²⁰¹Pb in the i13/2–p3/2–f5/2–p1/2 shell model with a surface delta force

²⁰¹Pb is modelled as 19 neutrons outside an inert ¹⁸²Pb core, in the finite basis of the orbits 0i13/2, 2p3/2, 1f5/2 and 2p1/2 at ε = 0, 0.7, 1 and 1.6 MeV. They interact only through the surface delta force −4πA δ(Ω₁₂), with all radial integrals set to 1 and A = 0.1 MeV. Bound the ground-state energy E, the lowest of 35,515 levels.

After allowing for any numerical error, bounds are rounded outwards (lower ones down, upper ones up). Gaps come from the printed numbers, and each set of other percentages is rounded to sum to 100%, counting any unlisted rest.

Some diagonal elements of the interaction V, in MeV:
p3/2–p3/2, J = 0, 2: −0.20, −0.04
p3/2–f5/2, J = 1…4: 0, −0.03, 0, −0.11
p3/2–p1/2, J = 1, 2: 0, −0.08
f5/2–f5/2, J = 0, 2, 4: −0.30, −0.07, −0.03
f5/2–p1/2, J = 2, 3: −0.12, 0
p1/2–p1/2, J = 0: −0.10
Between J = 0 pairs in i13/2, p3/2, f5/2, p1/2, V ≈ [−0.70, −0.37, −0.46, −0.26; −0.37, −0.20, −0.24, −0.14; −0.46, −0.24, −0.30, −0.17; −0.26, −0.14, −0.17, −0.10].

Average over all determinants of (i13/2)¹⁴ (p3/2)⁴ (f5/2)¹. Pair counts times means of the unrounded V are 91·(−0.0538) for i13/2–i13/2, 56·(−0.0500) for i13/2–p3/2, 14·(−0.0500) for i13/2–f5/2, 6·(−0.0667) for p3/2–p3/2 and 4·(−0.0500) for p3/2–f5/2. With Σε = 3.8, this centroid gives E ≤ −5.19.

H is the sum over 171 pairs of V + (ε₁ + ε₂)/18, whose lowest eigenvalues are at least −1.252 (J = 0⁺), −0.442 (J = 2⁺), −0.188 (J = 4⁺) and −0.165 (J = 5⁻). So E ≥ 171·(−1.252) ≥ −214.10. By Sasaki's bound one pair state holds at most (19 − 1)/2 = 9 pairs, so filling the multiplets gives E ≥ 9·(−1.252) + 45·(−0.442) + 81·(−0.188) + 36·(−0.165) ≥ −52.33.

Minimizing ⟨H⟩ over two-body density matrices that obey necessary conditions gives a lower bound. Coupled to good angular momentum, the matrix has 67 entries. D, Q and G require ⟨O†O⟩ ≥ 0 for O = aa, a†a† and a†a, and T1 and T2 require ⟨O†O + OO†⟩ ≥ 0 for a†a†a† and a†a†a, in blocks labelled by the rank and parity of O. Where a row's optimum clearly violates a block not yet imposed, one is named.
conditions | blocks, largest size | E ≥ | gap | violated eigenvalue | time
D | 15, 6 | −213.99 | 47355% | G(1⁺): −13 | 30 ms
DQ | 30, 6 | −26.90 | 4834% | G(1⁺): −2.5 | 60 ms
DG | 35, 9 | −6.29 | 150% | Q(0⁺): −0.31 | 90 ms
DQG | 50, 9 | −6.06 | 98% | T2(3/2⁻): −0.024 | 0.1 s
+T1 | 80, 16 | −6.06 | 98% | T2(3/2⁻): −0.023 | 0.3 s
+T2 | 115, 50 | −6.02 | 89% | – | 1 s
From above, Hartree–Fock (0.3 s) gives −5.21 and diagonalization in the better parity sector (17,855 states, 4 s) gives −5.63. So −6.02 ≤ E ≤ −5.63 MeV, with the lower bound from the +T2 row, whose own certificate isn't printed. Gaps to that upper bound are shares of 0.44 MeV, the trial state's gain below the centroid.

In the trial state, the DQG certificate's squares make up its gap of 0.43 MeV (G 94%, Q 6%, D under 1%). Of its 20 G blocks, these matter most. Listed, from unrounded values, are the lowest eigenvalue at the DQ optimum, the MeV lost if the block is dropped, its squares' value in the trial state, and the main transitions in its leading square.
block | eigenvalue | loss | value | transitions
(1⁺) | −2.48 | 0.93 | 0.16 | 95% i13/2→i13/2
(3⁺) | −2.04 | 0.19 | 0.13 | 97% i13/2→i13/2
(2⁺) | −2.04 | 0.024 | 0.04 | 49% p1/2→f5/2, 41% p1/2→p3/2, 5% f5/2→p1/2
(4⁻) | −1.30 | 0.012 | 0.02 | 95% f5/2→i13/2, 5% i13/2→f5/2
(5⁻) | −1.30 | 0.0081 | 0.01 | 59% p3/2→i13/2, 28% f5/2→i13/2, 12% i13/2→p3/2
(5⁺) | −1.69 | 0.0068 | 0.02 | 95% i13/2→i13/2, 5% f5/2→f5/2
(7⁻) | −1.56 | 0.0065 | 0.01 | 69% p1/2→i13/2, 22% f5/2→i13/2, 5% p3/2→i13/2

The orbits' occupations (uncertified), and the number of pairs in the fullest J = 0 state, with I the total spin:
optimum | i13/2 | p3/2 | f5/2 | p1/2 | pairs | ⟨I²⟩
DQ | 11.16 | 2.86 | 3.97 | 1.01 | 21.41 | −805.9
DQG | 13.46 | 3.24 | 2.15 | 0.15 | 2.01 | 0.008
+T1 | 13.46 | 3.24 | 2.15 | 0.15 | 2.02 | 0.007
+T2 | 13.49 | 3.20 | 2.17 | 0.14 | 2.00 | 0.5
Hartree–Fock | 14.00 | 3.98 | 1.02 | 0.003 | 1.00 | 8.8
diagonalization | 13.64 | 3.35 | 1.91 | 0.10 | 1.50 | 8.8
The +T2 optimum is still no state, as an odd number of nucleons has ⟨I²⟩ ≥ 3/4.

With ⟨H⟩ ≤ −5.63 added, the last rung proves that the lowest state has, on average, 12.29 to 14.00 nucleons in i13/2, 1.55 to 4.00 in p3/2, 0.89 to 3.95 in f5/2 and 0.00 to 0.93 in p1/2.